Raising a lower bound one three-body moment at a time: two C–N σ bonds and one lone pair of the molecule C=CN(C)CN with its C1–C2–N3–C4 dihedral at 150°

The molecule C₄H₁₀N₂ (SMILES C=CN(C)CN, with its heavy atoms numbered from the left), turned about its C2–N3 bond so that the dihedral C1–C2–N3–C4 is 150° (from 6°). Bond lengths in Å: C2–N3 1.38; N3–C5 1.45. We keep 6 electrons in 5 atom-centred combinations of RHF/6-31G orbitals, and freeze the other 42. They are 1 = sp(C2→N3), 2 = sp(N3→C2), 3 = sp(N3→C5), 4 = sp(C5→N3), 5 = p(N3).

Let a_p and b_p remove an up and a down electron from orbital p, and E_pq = a_p†a_q + b_p†b_q. Then H = Σ h_pq E_pq + ½ Σ (pq|rs) (E_pq E_rs − δ_qr E_ps) is defined by these rounded integrals, with h_pq = h_qp and (pq|rs) = (qp|rs) = (rs|pq). Any others are set to zero. That can drop small repulsion integrals, apart from their mean field, which we add to h. With that and the rounding, this H is only a model of the active space. Energies are in millihartree.
h11 = −2460, h22 = −3618, h33 = −3581, h44 = −2337, h55 = −3161, h12 = −548, h13 = −104, h14 = −61, h15 = −33, h23 = −155, h24 = −99, h25 = −44, h34 = −494, h35 = −54, h45 = −20
(11|11) = 807, (11|22) = 549, (11|33) = 406, (11|44) = 271, (11|55) = 405, (22|22) = 977, (22|33) = 747, (22|44) = 387, (22|55) = 667, (33|33) = 935, (33|44) = 515, (33|55) = 654, (44|44) = 769, (44|55) = 380, (55|55) = 648
(12|12) = 15, (13|13) = 8, (15|15) = 9, (23|23) = 69, (24|24) = 6, (25|25) = 67, (34|34) = 15, (35|35) = 66, (45|45) = 7
(11|12) = 21, (11|13) = −26, (11|14) = −6, (11|15) = −14, (11|23) = 15, (11|24) = 18, (11|25) = 7, (11|35) = −11, (22|12) = 7, (22|13) = 9, (22|14) = −3, (22|23) = 18, (22|24) = 32, (22|25) = 12, (22|34) = −14, (22|35) = −8, (22|45) = 4, (33|12) = −18, (33|13) = 35, (33|14) = −2, (33|15) = 7, (33|23) = 21, (33|24) = 9, (33|25) = −14, (33|34) = 12, (33|35) = 21, (33|45) = −3, (44|12) = −2, (44|13) = 19, (44|14) = −5, (44|23) = 16, (44|24) = −21, (44|25) = −11, (44|34) = 20, (44|35) = 9, (44|45) = −16, (55|12) = −5, (55|13) = 17, (55|15) = 11, (55|24) = 16, (55|25) = 27, (55|35) = 33, (55|45) = 7
(12|13) = −3, (12|15) = −2, (12|23) = 5, (12|34) = 2, (12|35) = −4, (13|23) = −4, (13|25) = −4, (13|35) = 4, (14|23) = 2, (15|23) = −5, (15|25) = 8, (15|35) = 8, (15|45) = 3, (23|24) = −5, (23|25) = −7, (23|34) = 5, (23|35) = −7, (23|45) = −4, (24|25) = 3, (24|34) = −3, (24|35) = −3, (25|34) = −3, (25|35) = 24, (25|45) = 7, (34|45) = −2, (35|45) = 7

E₀ is the lowest energy of this finite-basis H for N↑ = 3 up and N↓ = 3 down electrons. Write u_p = a_p†a_p and d_p = b_p†b_p for the occupations. ⟨H⟩ is linear in the moments, the expectation values of normal-ordered products, which make up the reduced density matrices (RDMs). As H is real, we can take the state to be real, so that a product and its adjoint have the same moment. We also average every state over exchanging up and down, so that ⟨d1⟩ = ⟨u1⟩ and so on. Minimizing ⟨H⟩ over all values of the moments that meet a chosen set of necessary conditions is a semidefinite program, and gives a lower bound (the variational 2-RDM method, or bootstrap).

The N-representability conditions that we impose are:
- Sum rules: ⟨(N↑ − 3)X⟩ = ⟨(N↓ − 3)X⟩ = 0, where X is 1, a_p†a_q or b_p†b_q.
- Products of occupations have the moments of some probability distribution over determinants. Any other moment has the box bounds ±0.5.
- The square O†O has ⟨O†O⟩ ≥ 0 for every real combination O of the operators in a chosen basis, so that their moment matrix ⟨A†B⟩ is positive semidefinite. It has a block for each way of changing N↑ and N↓, up to exchanging them: a†a (with b†b and 1), a†b, aa, ba, a†a†, a†b†, a and a†. Complete blocks give the P (pair), Q (hole pair) and G (particle–hole) conditions.

This H is small enough to diagonalize, so we do that first. To make a trial state, we take the main kets of the exact lowest state, and optimize and round their amplitudes. This trial state, which we don't normalize, gives an upper bound. In its kets, pq creates the singlet pair a_p†b_q† + a_q†b_p†, and pp creates a_p†b_p†.
ψ = 500|12 33 55⟩ + 489|12 34 55⟩ + 486|22 34 55⟩ + 466|22 33 55⟩ + 399|11 33 55⟩ + 364|22 44 55⟩ + 353|11 34 55⟩ + 332|12 44 55⟩ + 223|11 44 55⟩ − 14|11 22 33⟩ − 13|14 33 55⟩ − 13|22 33 44⟩ − 12|11 22 34⟩ − 12|11 22 55⟩ − 12|12 33 44⟩ + 12|14 23 55⟩ + 12|22 33 45⟩ − 12|33 44 55⟩ + 11|12 33 45⟩ − 11|12 35 44⟩ − 11|14 22 55⟩ − 11|22 35 44⟩ − 10|24 33 55⟩ − 9|13 22 55⟩ − 8|11 22 44⟩ − 8|11 33 44⟩ + 8|11 33 45⟩ − 7|11 35 44⟩ − 5|11 25 34⟩ − 4|11 23 55⟩ − 4|11 25 33⟩ − 4|11 25 44⟩ − 3|11 24 55⟩ − 3|23 44 55⟩ − 2|14 22 33⟩ − 2|14 22 35⟩
Its energy is U ≈ −12597.199, and its correlation energy, counted from the determinant of its most occupied natural orbitals, is 31. The orbitals hold 0.88, 1.12, 1.16, 0.84 and 2.00 electrons. By the gap we mean U minus the lower bound, and by a gain or loss a rise or fall of the lower bound.

Let T be a product that moves one or two electrons, and let Π project on a pattern of occupations of some spin orbitals that T leaves alone, its spectators. The Cauchy–Schwarz inequality gives |⟨ΠT⟩| ≤ √(⟨ΠT†T⟩⟨ΠTT†⟩), which is the condition from a 2×2 moment matrix. For T = a1†a2, say, T†T = u2(1 − u1) and TT† = u1(1 − u2). So the right side has the probabilities of the determinants that ΠT acts on and leads to, and our distribution gives both. With one spectator for a T that moves two electrons, or two for a T that moves one, the left sides for all the patterns share a single new three-body moment z: the average of T times the spectators' occupations. Each confines z to an interval, and if the intervals don't meet, the minimizer is ruled out.

We start with these operators in the basis:
Complete blocks: a†a, a†b
The bound is then −12604.50.

At each step we add one three-body moment with its inequalities. A candidate's conflict is the highest lower end of its intervals minus the lowest upper end, which is never positive in a true state. We work it out for every new moment whose patterns can all occur. Where it is positive, we shortlist the moments with the largest conflicts, the best by a cheap score that uses ψ, and a few at random. We try each candidate by solving again, and keep the best. Those that we show or work through are picked afterwards: the winner, and a random sample of the others. Choices are made before rounding, and ties or very near ties are broken arbitrarily. Gains, losses and computed bounds follow from the rounded gaps, so a very small gain or loss shows as zero. Moments, matrix entries, weights and other diagnostics are each rounded from unrounded values, so they can disagree in the last digits, or show as zero when small. Numbers are computed in floating point unless they are called proved. Proved bounds are rounded outwards, and the windows between them come from the printed numbers, as do percentages. By the minimizer we mean the optimal moments, taken near their analytic centre if they aren't unique.

Step 1. The gap is 7.30. We try 20 candidates, and show 10.
The off-diagonal moments that lower the minimizer's energy most, relative to ψ, are ⟨a2†b2†b3a3⟩ = −0.034 (−0.003 in ψ; coefficient 138 in ⟨H⟩, counting every term with this moment), ⟨a2†b2†b5a5⟩ = −0.027 (−0.005 in ψ; coefficient 134 in ⟨H⟩), ⟨a3†b3†b5a5⟩ = −0.025 (−0.005 in ψ; coefficient 132 in ⟨H⟩) and ⟨a2†a3⟩ = 0.0079 (0.0058 in ψ; coefficient −620 in ⟨H⟩).
The minimizer's likeliest determinants, leaving out mirror images, have these probabilities (and in ψ): u1u4u5d2d3d5 0.094 (0.081), u1u3u5d2d4d5 0.093 (0.077), u2u3u5d2d3d5 0.084 (0.074), u1u3u5d2d3d5 0.073 (0.085), u2u3u5d2d4d5 0.067 (0.080), u1u3u5d1d3d5 0.063 (0.054), u2u4u5d2d4d5 0.053 (0.045).
(a) Take T = a1†b1†b3a3 and z = ⟨u2T⟩. The minimizer has ⟨T⟩ = −0.032 (−0.003 in ψ; coefficient 16 in ⟨H⟩).
For u2 = 1, |z| ≤ √(0.084 × 0.00029) = 0.005.
For u2 = 0, |⟨T⟩ − z| ≤ √(0 × 0.029) = 0.000, so −0.032 ≤ z ≤ −0.032.
The conflict is 0.027, and adding z gains 1.29.
(b) Take T = a1†b1†b4a4 and z = ⟨u2T⟩. The minimizer has ⟨T⟩ = −0.034 (−0.003 in ψ; coefficient 0 in ⟨H⟩).
For u2 = 1, |z| ≤ √(0.054 × 0.00011) = 0.002.
For u2 = 0, |⟨T⟩ − z| ≤ √(0 × 0.063) = 0.000, so −0.034 ≤ z ≤ −0.034.
The conflict is 0.032, and adding z gains 2.11.
Other candidates:
T | spectators | conflict | gain
a1†b1†b3a3 | u4 | 0.030 | 1.74
a1†b1†b4a4 | u3 | 0.031 | 1.76
a1†b2†b3a3 | u2 | 0.0013 | 0.00
a1†b2†b4a3 | u2 | 0.030 | 1.89
a1†b2†b4a3 | d1 | 0.030 | 1.60
a1†b2†b4a5 | d3 | 0.00074 | 0.00
a2†b2†b3a3 | u1 | 0.030 | 1.77
a2†b2†b5a5 | u4 | 0.019 | 0.85
We keep T = a1†b1†b4a4 with spectator u2.

Step 2. The gap is 5.19. We try 21 candidates, and show 10.
(a) Take T = a1†b1†b5a5 and z = ⟨u2T⟩. The minimizer has ⟨T⟩ = −0.032 (−0.007 in ψ; coefficient 18 in ⟨H⟩).
For u2 = 1, |z| ≤ √(0.28 × 0.000084) = 0.005.
For u2 = 0, |⟨T⟩ − z| ≤ √(0.00021 × 0.00013) = 0.000, so −0.032 ≤ z ≤ −0.032.
The conflict is 0.027, and adding z gains 0.90.
(b) Take T = a1†b1†b5a5 and z = ⟨u3T⟩. The minimizer has ⟨T⟩ = −0.032 (−0.007 in ψ; coefficient 18 in ⟨H⟩).
For u3 = 1, |z| ≤ √(0.18 × 0.00013) = 0.005.
For u3 = 0, |⟨T⟩ − z| ≤ √(0.10 × 0.000084) = 0.003, so −0.035 ≤ z ≤ −0.029.
The conflict is 0.024, and adding z gains 0.65.
Other candidates:
T | spectators | conflict | gain
a1†a2 | u3, d1 | 0.015 | 0.27
a1†a2 | u4, d1 | 0.014 | 0.17
a1†a2 | u4, d2 | 0.013 | 0.25
a1†a2 | d1, d3 | 0.015 | 0.29
a1†a2 | d2, d4 | 0.013 | 0.31
a3†a4 | u2, d3 | 0.013 | 0.25
a1†b2†b5a5 | d1 | 0.023 | 0.72
a3†b3†b5a5 | u1 | 0.021 | 0.96
We keep T = a3†b3†b5a5 with spectator u1.

Step 3. The gap is 4.23. We try 20 candidates, and show 11.
Off the diagonal, the energy is lowered most by ⟨a2†b2†b5a5⟩ = −0.024 (−0.005 in ψ; coefficient 134 in ⟨H⟩), ⟨a2†b2†b3a3⟩ = −0.016 (−0.003 in ψ; coefficient 138 in ⟨H⟩), ⟨a2†a3⟩ = 0.0081 (0.0058 in ψ; coefficient −620 in ⟨H⟩) and ⟨a3†b3†b5a5⟩ = −0.013 (−0.005 in ψ; coefficient 132 in ⟨H⟩).
(a) Take T = a1†a2 and z = ⟨u4d2T⟩. The minimizer has ⟨T⟩ = 0.4886 (0.4897 in ψ; coefficient −2192 in ⟨H⟩), ⟨u4T⟩ = 0.2041 (0.2048 in ψ; coefficient −8 in ⟨H⟩) and ⟨d2T⟩ = 0.2793 (0.2804 in ψ; coefficient 28 in ⟨H⟩).
For u4 = 1 and d2 = 1, |z| ≤ √(0.1008 × 0.1441) = 0.1205.
For u4 = 1 and d2 = 0, |⟨u4T⟩ − z| ≤ √(0.1398 × 0.03559) = 0.0705, so 0.1336 ≤ z ≤ 0.2746.
For u4 = 0 and d2 = 1, |⟨d2T⟩ − z| ≤ √(0.1758 × 0.1396) = 0.1567, so 0.1226 ≤ z ≤ 0.4360.
For u4 = 0 and d2 = 0, |⟨T⟩ − ⟨u4T⟩ − ⟨d2T⟩ + z| ≤ √(0.1438 × 0.1188) = 0.1307, so −0.1359 ≤ z ≤ 0.1255.
The conflict is 0.0131, and adding z gains 0.14.
(b) Take T = a1†b1†b5a5 and z = ⟨u2T⟩. The minimizer has ⟨T⟩ = −0.0307 (−0.007 in ψ; coefficient 18 in ⟨H⟩).
For u2 = 1, |z| ≤ √(0.276 × 0.000626) = 0.0131.
For u2 = 0, |⟨T⟩ − z| ≤ √(0.00027 × 0.000011) = 0.0001, so −0.0308 ≤ z ≤ −0.0306.
The conflict is 0.0175, and adding z gains 0.70.
Other candidates:
T | spectators | conflict | gain
a1†a2 | u3, d1 | 0.015 | 0.16
a1†a2 | u4, d1 | 0.013 | 0.10
a1†a2 | d2, d4 | 0.014 | 0.17
a3†a4 | u2, d4 | 0.011 | 0.09
a3†a4 | d2, d3 | 0.011 | 0.10
a1†b1†b5a5 | u3 | 0.020 | 0.63
a1†b2†b5a5 | u4 | 0.015 | 0.38
a1†b2†b5a5 | d3 | 0.015 | 0.41
a2†b3†b2a5 | u3 | 0.0011 | 0.00
We keep T = a1†b1†b5a5 with spectator u2.

Step 4. The gap is 3.53. We try 20 candidates, and show 6.
The minimizer's likeliest determinants, leaving out mirror images, have these probabilities (and in ψ): u2u3u5d2d3d5 0.18 (0.074), u1u4u5d2d3d5 0.14 (0.081), u1u3u5d2d4d5 0.14 (0.077), u1u3u5d1d3d5 0.12 (0.054), u2u4u5d2d4d5 0.10 (0.045), u1u4u5d1d4d5 0.035 (0.017), u1u2u3d1d2d3 0.0007 (0.0001).
(a) Take T = a3†a4 and z = ⟨d2d4T⟩. The minimizer has ⟨T⟩ = 0.4851 (0.4858 in ψ; coefficient −1976 in ⟨H⟩), ⟨d2T⟩ = 0.2742 (0.2746 in ψ; coefficient −56 in ⟨H⟩) and ⟨d4T⟩ = 0.1960 (0.19631 in ψ; coefficient 80 in ⟨H⟩).
For d2 = 1 and d4 = 1, |z| ≤ √(0.1007 × 0.1390) = 0.1183.
For d2 = 1 and d4 = 0, |⟨d2T⟩ − z| ≤ √(0.1443 × 0.1771) = 0.1599, so 0.1143 ≤ z ≤ 0.4341.
For d2 = 0 and d4 = 1, |⟨d4T⟩ − z| ≤ √(0.03544 × 0.1447) = 0.0716, so 0.1244 ≤ z ≤ 0.2676.
For d2 = 0 and d4 = 0, |⟨T⟩ − ⟨d2T⟩ − ⟨d4T⟩ + z| ≤ √(0.1390 × 0.1186) = 0.1284, so −0.1433 ≤ z ≤ 0.1135.
The conflict is 0.0109, and adding z gains 0.08.
(b) Take T = a1†b1†b5a4 and z = ⟨u3T⟩. The minimizer has ⟨T⟩ = −0.0027 (−0.0001 in ψ; coefficient 0 in ⟨H⟩).
For u3 = 1, |z| ≤ √(0.00026 × 0.0011) = 0.0005.
For u3 = 0, |⟨T⟩ − z| ≤ √(0.10 × 0) = 0.0000, so −0.0027 ≤ z ≤ −0.0027.
The conflict is 0.0022, and adding z gains 0.01.
Other candidates:
T | spectators | conflict | gain
a1†a2 | u4, d1 | 0.013 | 0.09
a1†a2 | d1, d4 | 0.014 | 0.10
a1†b2†b4a3 | d1 | 0.015 | 0.37
a1†b5†b2a3 | d3 | 0.00089 | 0.01
We keep T = a1†b2†b4a3 with spectator d1.

Step 5. The gap is 3.16. We try 15 candidates, and show 6.
Off the diagonal, the energy is lowered most by ⟨a2†b2†b5a5⟩ = −0.015 (−0.005 in ψ; coefficient 134 in ⟨H⟩), ⟨a2†b2†b3a3⟩ = −0.012 (−0.003 in ψ; coefficient 138 in ⟨H⟩), ⟨a2†a3⟩ = 0.0075 (0.0058 in ψ; coefficient −620 in ⟨H⟩) and ⟨a3†b3†b5a5⟩ = −0.011 (−0.005 in ψ; coefficient 132 in ⟨H⟩).
Take T = a1†a2 and z = ⟨u4d2T⟩. The minimizer has ⟨T⟩ = 0.4887 (0.4897 in ψ; coefficient −2192 in ⟨H⟩), ⟨u4T⟩ = 0.2044 (0.2048 in ψ; coefficient −8 in ⟨H⟩) and ⟨d2T⟩ = 0.2796 (0.2804 in ψ; coefficient 28 in ⟨H⟩).
For u4 = 1 and d2 = 1, |z| ≤ √(0.1011 × 0.1448) = 0.1210.
For u4 = 1 and d2 = 0, |⟨u4T⟩ − z| ≤ √(0.1387 × 0.03539) = 0.0701, so 0.1343 ≤ z ≤ 0.2745.
For u4 = 0 and d2 = 1, |⟨d2T⟩ − z| ≤ √(0.1763 × 0.1388) = 0.1564, so 0.1232 ≤ z ≤ 0.4360.
For u4 = 0 and d2 = 0, |⟨T⟩ − ⟨u4T⟩ − ⟨d2T⟩ + z| ≤ √(0.1445 × 0.1189) = 0.1311, so −0.1358 ≤ z ≤ 0.1264.
The conflict is 0.0133, and adding z gains 0.09.
Other candidates:
T | spectators | conflict | gain
a1†a2 | u4, d1 | 0.013 | 0.06
a1†a2 | d1, d3 | 0.015 | 0.08
a1†a2 | d2, d4 | 0.014 | 0.12
a3†a4 | u2, d4 | 0.011 | 0.05
a3†a4 | d2, d3 | 0.011 | 0.05
We keep T = a1†a2 with spectators d2 and d4.

Step 6. The gap is 3.04. We try 18 candidates, and show 7.
(a) Take T = a3†a4 and z = ⟨d2d3T⟩. The minimizer has ⟨T⟩ = 0.48517 (0.4858 in ψ; coefficient −1976 in ⟨H⟩), ⟨d2T⟩ = 0.27411 (0.2746 in ψ; coefficient −56 in ⟨H⟩) and ⟨d3T⟩ = 0.28904 (0.2896 in ψ; coefficient 48 in ⟨H⟩).
For d2 = 1 and d3 = 1, |z| ≤ √(0.1680 × 0.1531) = 0.16038.
For d2 = 1 and d3 = 0, |⟨d2T⟩ − z| ≤ √(0.07761 × 0.1625) = 0.11230, so 0.16181 ≤ z ≤ 0.38641.
For d2 = 0 and d3 = 1, |⟨d3T⟩ − z| ≤ √(0.1152 × 0.1431) = 0.12839, so 0.16065 ≤ z ≤ 0.41743.
For d2 = 0 and d3 = 0, |⟨T⟩ − ⟨d2T⟩ − ⟨d3T⟩ + z| ≤ √(0.05869 × 0.1207) = 0.08417, so −0.00619 ≤ z ≤ 0.16215.
The conflict is 0.00143, and adding z gains 0.01.
(b) Take T = a4†b4†b5a5 and z = ⟨u1T⟩. The minimizer has ⟨T⟩ = −0.0145 (−0.007 in ψ; coefficient 14 in ⟨H⟩).
For u1 = 1, |z| ≤ √(0.143 × 0.000047) = 0.0026.
For u1 = 0, |⟨T⟩ − z| ≤ √(0.153 × 0.000191) = 0.0054, so −0.0199 ≤ z ≤ −0.0091.
The conflict is 0.0065, and adding z gains 0.04.
Other candidates:
T | spectators | conflict | gain
a2†a3 | u4, d5 | 0.0030 | 0.01
a3†a4 | d1, d3 | 0.0019 | 0.01
a3†a5 | d1, d5 | 0.0075 | 0.05
a1†b2†b3a3 | u5 | 0.0017 | 0.00
a2†b2†b5a5 | u1 | 0.0049 | 0.12
We keep T = a2†b2†b5a5 with spectator u1.

Step 7. The gap is 2.918. We try 18 candidates, and show 9.
Off the diagonal, the energy is lowered most by ⟨a2†a3⟩ = 0.0082 (0.0058 in ψ; coefficient −620 in ⟨H⟩), ⟨a2†b2†b3a3⟩ = −0.011 (−0.003 in ψ; coefficient 138 in ⟨H⟩), ⟨a2†b2†b5a5⟩ = −0.013 (−0.005 in ψ; coefficient 134 in ⟨H⟩) and ⟨a3†b3†b5a5⟩ = −0.012 (−0.005 in ψ; coefficient 132 in ⟨H⟩).
The minimizer's likeliest determinants, leaving out mirror images, have these probabilities (and in ψ): u1u4u5d2d3d5 0.12 (0.081), u1u3u5d2d4d5 0.11 (0.077), u2u3u5d2d3d5 0.10 (0.074), u1u3u5d1d3d5 0.10 (0.054), u2u4u5d2d4d5 0.077 (0.045), u1u4u5d1d4d5 0.059 (0.017), u2u3u5d2d4d5 0.048 (0.080).
(a) Take T = a3†b3†b5a5 and z = ⟨u4T⟩. The minimizer has ⟨T⟩ = −0.0118 (−0.005 in ψ; coefficient 132 in ⟨H⟩).
For u4 = 1, |z| ≤ √(0.136 × 0.000370) = 0.0071.
For u4 = 0, |⟨T⟩ − z| ≤ √(0.000069 × 0.00071) = 0.0002, so −0.0120 ≤ z ≤ −0.0116.
The conflict is 0.0045, and adding z gains 0.307.
(b) Take T = a3†b4†b5a5 and z = ⟨u4T⟩. The minimizer has ⟨T⟩ = 0.0120 (0.007 in ψ; coefficient 28 in ⟨H⟩).
For u4 = 1, |z| ≤ √(0.28 × 0.00000067) = 0.0004.
For u4 = 0, |⟨T⟩ − z| ≤ √(0 × 0.00037) = 0.0000, so 0.0120 ≤ z ≤ 0.0120.
The conflict is 0.0116, and adding z gains 0.079.
Other candidates:
T | spectators | conflict | gain
a3†a4 | u1, d3 | 0.0021 | 0.005
a3†a4 | u1, d4 | 0.0021 | 0.005
a3†a4 | d1, d3 | 0.0020 | 0.005
a3†a4 | d1, d4 | 0.0021 | 0.005
a3†a5 | d1, d4 | 0.00051 | 0.000
a3†a5 | d2, d5 | 0.0062 | 0.026
a4†b4†b5a5 | u3 | 0.014 | 0.130
We keep T = a3†b3†b5a5 with spectator u4.

Step 8. The gap is 2.611. We try 15 candidates, and show 9.
(a) Take T = a3†a4 and z = ⟨d1d4T⟩. The minimizer has ⟨T⟩ = 0.485 (0.4858 in ψ; coefficient −1976 in ⟨H⟩), ⟨d1T⟩ = 0.211 (0.2113 in ψ; coefficient 0 in ⟨H⟩) and ⟨d4T⟩ = 0.196 (0.19631 in ψ; coefficient 80 in ⟨H⟩).
For d1 = 1 and d4 = 1, |z| ≤ √(0.0117 × 0.168) = 0.044.
For d1 = 1 and d4 = 0, |⟨d1T⟩ − z| ≤ √(0.163 × 0.0956) = 0.125, so 0.086 ≤ z ≤ 0.336.
For d1 = 0 and d4 = 1, |⟨d4T⟩ − z| ≤ √(0.124 × 0.1152) = 0.120, so 0.076 ≤ z ≤ 0.316.
For d1 = 0 and d4 = 0, |⟨T⟩ − ⟨d1T⟩ − ⟨d4T⟩ + z| ≤ √(0.1207 × 0.200) = 0.155, so −0.233 ≤ z ≤ 0.077.
The conflict is 0.042, and adding z gains 0.016.
(b) Take T = a3†a4 and z = ⟨d2d4T⟩. The minimizer has ⟨T⟩ = 0.485 (0.4858 in ψ; coefficient −1976 in ⟨H⟩), ⟨d2T⟩ = 0.274 (0.2746 in ψ; coefficient −56 in ⟨H⟩) and ⟨d4T⟩ = 0.196 (0.19631 in ψ; coefficient 80 in ⟨H⟩).
For d2 = 1 and d4 = 1, |z| ≤ √(0.125 × 0.1151) = 0.120.
For d2 = 1 and d4 = 0, |⟨d2T⟩ − z| ≤ √(0.1209 × 0.201) = 0.156, so 0.118 ≤ z ≤ 0.430.
For d2 = 0 and d4 = 1, |⟨d4T⟩ − z| ≤ √(0.0114 × 0.168) = 0.044, so 0.152 ≤ z ≤ 0.240.
For d2 = 0 and d4 = 0, |⟨T⟩ − ⟨d2T⟩ − ⟨d4T⟩ + z| ≤ √(0.162 × 0.0953) = 0.124, so −0.139 ≤ z ≤ 0.109.
The conflict is 0.043, and adding z gains 0.017.
Other candidates:
T | spectators | conflict | gain
a1†a2 | u3, d3 | 0.028 | 0.012
a1†a2 | u4, d3 | 0.027 | 0.011
a3†a4 | d1, d3 | 0.042 | 0.017
a3†a4 | d2, d3 | 0.043 | 0.017
a4†a5 | u3, d5 | 0.0028 | 0.014
a1†b2†b4a3 | u2 | 0.0060 | 0.060
a1†b2†b5a4 | u3 | 0.0014 | 0.005
We keep T = a1†b2†b4a3 with spectator u2.

With 8 three-body moments, the bound is −12599.750 and the gap is 2.551. We stop here, because our limited search finds no candidate that gains much, though a wider one might. This is what each of the earlier moments is now worth:
T | spectators | gain when added | loss if removed now
a1†b1†b4a4 | u2 | 2.11 | 0.408
a3†b3†b5a5 | u1 | 0.96 | 0.000
a1†b1†b5a5 | u2 | 0.70 | 0.096
a1†b2†b4a3 | d1 | 0.37 | 0.032
a1†a2 | d2, d4 | 0.12 | 0.144
a2†b2†b5a5 | u1 | 0.12 | 0.252
a3†b3†b5a5 | u4 | 0.307 | 0.320
For comparison, complete P, Q and G conditions with our distribution over determinants but none of these inequalities would leave a gap of 0.988. Adding the T1 and T2 conditions as well, ⟨O†O + OO†⟩ ≥ 0 for every cubic O, would leave 0.087.

The sum-of-squares certificate for the conditions that we chose, rounded to rational numbers and verified in exact arithmetic, proves E₀ ≥ −12599.750.

With the trial state, we have proved −12599.750 ≤ E₀ ≤ −12597.198, a window of 2.552, or 8.2% of ψ's correlation energy. Our earlier diagonalization gave E₀ ≈ −12597.285, so the lower bound is off by 2.465 and the upper by 0.087.